Is there a gap in a four-state chain with the moves 02 ↔ 30 and 10 ↔ 11?

Each site of an infinite chain has the states |0⟩, |1⟩, |2⟩, |3⟩, and H = Σhᵢ, where hᵢ acts on 2 consecutive sites as P₁ + P₂ + P₃, with orthogonal projectors on
P₁: |02⟩ − |30⟩
P₂: 2|10⟩ − |11⟩
P₃: |31⟩
Bound Δ, the infimum of the positive spectrum over all finite defects and domain walls between zero-energy states.

Lower bounds on the levels εₘ are rounded down.

The moves conserve the count N(2) + N(3). Up to period 3, the repeating patterns on which no term acts are 0, 2, 3, 12, 23, 012, 032, 122, 132, 223 and 233.

On 3 sites, h₁+h₂ splits the strings on which it acts into connected classes:
002 030 (and 7 more with this spectrum): [[1,−1], [−1,1]]/2, eigenvalues 0, 1
022 302 330: [[1,−1,0], [−1,2,−1], [0,−1,1]]/2, eigenvalues 0, 1/2, 3/2
031 (and 5 more with this spectrum): 1
100 101 110 111: [[4,0,−2,0], [0,4,0,−2], [−2,0,5,−2], [0,−2,−2,2]]/5, characteristic polynomial x(x − 1)(5x² − 10x + 4), eigenvalues 0, (5 − √5)/5, 1, (5 + √5)/5
102 112 130: [[13,−4,−5], [−4,2,0], [−5,0,5]]/10, characteristic polynomial x(5x² − 10x + 3), eigenvalues 0, (5 − √10)/5, (5 + √10)/5
310 311: [[9,−2], [−2,6]]/5, eigenvalues 1, 2

Lower bounds. Let εₘ be the least nonzero level of m consecutive terms with open ends. Terms more than 1 apart commute, so their products are ≥ 0, and ‖h‖ ≤ 1. Squaring the block and adding its translates, as Knabe did, then gives Δ ≥ (mεₘ − 1)/(m − 1), which no length below makes positive. A semidefinite program also looks for a γ for which H² − γH splits into positive m-term pieces and positive distant products, so Δ ≥ γ.
m | largest matrix | εₘ ≥ | in the class of | unknowns in the program | γ | seconds
2 | 4 | 0.3675 | 102 | 3 | fails (≈ −0.0042) | 0.03
3 | 8 | 0.1937 | 1022 | 29 | none | 0.07
4 | 16 | 0.1224 | 10222 | 205 | none | 0.3
5 | 32 | 0.0856 | 102222 | – | not run | 0.3

Upper bounds. H maps a finite defect in such patterns only to other shapes and positions of it, and any positive level among these is at least Δ (z is the Bloch phase per step, tried at ±1). A search of hundreds of defects for low levels gave these examples:
- …333 1031 222… and …333 1131 222… form a closed class, which stays in place. On it 5H = [[14,−2], [−2,11]]. Here the lowest level is 2.
- …000 2 000… and …000 3 000… form a closed class, which stays in place. On it 2H = [[1,−1], [−1,1]]. Here there is 1 zero mode, and the next level is 1.
- …333 0 222… only hops, in steps of 1. On it 2H = 2 − z − z⁻¹. Its rank is 0 at z = 1 but 1 at z = −1. So a band rises continuously from zero, as about 0.50 times the squared change in wave number.

Hence Δ = 0, and no block of any length could give a positive bound.